Free energy of the spin-½ XYZ model on the Cairo pentagonal lattice at T = 12

The infinite Cairo pentagonal lattice has sites A to F in each cell (x,y). The bonds are A–B, A–C, A–E(0,−1), B–C(1,0), B–D, B–F(0,−1), C–E, D–E, D–F, E–F(−1,0) and their translates, where a bare letter means cell 0. Each site has Pauli matrices X, Y, Z, and H is the sum of −XᵢXⱼ − 2 YᵢYⱼ − 3 ZᵢZⱼ over bonds. Bound f = −T ln tr e^(−H/T) per site.

Bounds are rounded outwards (lower ones down, upper ones up). Gaps and their scale Δ come from the printed numbers, and Δ is rounded up.

Cover the lattice with copies of a tile of N sites. The product of their Gibbs states gives Nf ≤ −T ln tr e^(−H_tile/T) + ⟨cut bonds⟩ (Gibbs–Bogoliubov). For a lower bound, put bonds related by H's symmetries in one class, and divide each coupling in the tile by the share of its class that the tiles keep. H is then the mean of that tiling's symmetric images, and as f is concave in H, Nf is at least the scaled tile's free energy.

The tile 1 = F(−1,0), 2 = A, 3 = B, 4 = C, 5 = D, 6 = E has the trace e^(1.55) + e^(1.54) + e^(1.21) + e^(1.11) + e^(0.98) + … ≈ 83.5169, and the cut bonds average zero, so f ≤ −8.8500. Scaling 2–3, 3–5, 1–6, 4–6, 5–6 by 8/5 and 2–4 by 2 makes the trace e^(2.59) + e^(2.56) + e^(2.04) + e^(1.87) + e^(1.63) + … ≈ 128.15, so f ≥ −9.7065.

Now order the sites by y, then x, then letter. Give each a shield, a few earlier sites, and let h be its bonds to earlier sites. By strong subadditivity, f is at least the mean over sites of ⟨h⟩ − T[S(site and shield) − S(shield)]. Each term alone is at least −T ln λmax(R), where R is e^(−h/T) traced over the site.
A has the earlier neighbour E(0,−1), and R = 2.092. Its shield then grows by F(0,−1), B(−1,0), F(−1,0).
B has the earlier neighbours A, F(0,−1), and R has eigenvalues 2.000, 2.124, 2.268, 2.354. Its shield then grows by F(−1,0), E(1,−1).
C has the earlier neighbours A, B(−1,0), and R has eigenvalues 2.000, 2.124, 2.268, 2.354. Its shield then grows by F(−1,0), B.
D has the earlier neighbour B, and R = 2.092. Its shield then grows by F(−1,0), C, F(1,−1).
E has the earlier neighbours D, C, F(−1,0), and R has eigenvalues 2.092 (×4), 2.268 (×2), 2.685 (×2). Its shield then grows by E(−1,0).
F has the earlier neighbour D, and R = 2.092. Its shield then grows by E, B, F(1,−1).
So −2 ln(2.092 × 2.354 × 2.354 × 2.092 × 2.685 × 2.092) gives f ≥ −9.83. The Markov entropy decomposition instead minimizes that mean over density matrices that agree wherever their images under H's symmetries overlap, with shields grown to k sites. Its gap to the best tiling's f ≤ −8.8500 is given relative to Δ = 0.897, the most that the best lower bound lets f lie below −T ln 2.
k | unknown averages | f ≥ | gap/Δ | time
1 | 36 | −9.5389 | 77% | 0.4 s
2 | 39 | −9.2559 | 45% | 0.2 s
3 | 150 | −9.2262 | 42% | 0.4 s
4 | 666 | −9.2145 | 41% | 2 s

These are some uncertified averages in the density matrices that attain those bounds.
average | k = 1 | k = 2 | k = 4
⟨XX⟩ on A, B | 0.024 | 0.038 | 0.040
⟨YY⟩ on A, B | 0.156 | 0.143 | 0.139
⟨ZZ⟩ on A, B | 0.353 | 0.267 | 0.239
⟨XX⟩ on A, C | 0.029 | 0.040 | 0.040
⟨YY⟩ on A, C | 0.150 | 0.145 | 0.140
⟨ZZ⟩ on A, C | 0.337 | 0.253 | 0.239
⟨ZZ⟩ on A, F(0,−1) | 0.778 | 0.179 | 0.083
⟨ZZ⟩ on E(0,−1), F(0,−1) | 0.777 | 0.154 | 0.082
⟨ZZ⟩ on D, F(−1,0) | 0.776 | 0.203 | 0.067

With translations as the only lattice symmetry, k = 3 gives −9.2511. For comparison, the high-temperature series −T ln 2 − (35/3)T⁻¹ + 10T⁻² + (1421/18)T⁻³ is no bound. It is set beside the bounds on f here.
T | k = 3 ≥ | tiles ≤ | series
48 | −33.511 | −33.414 | −33.509
24 | −17.105 | −16.915 | −17.099
12 | −9.227 | −8.850 | −9.175
6 | −5.912 | −5.119 | −5.460
3 | −5.144 | −3.669 | −1.933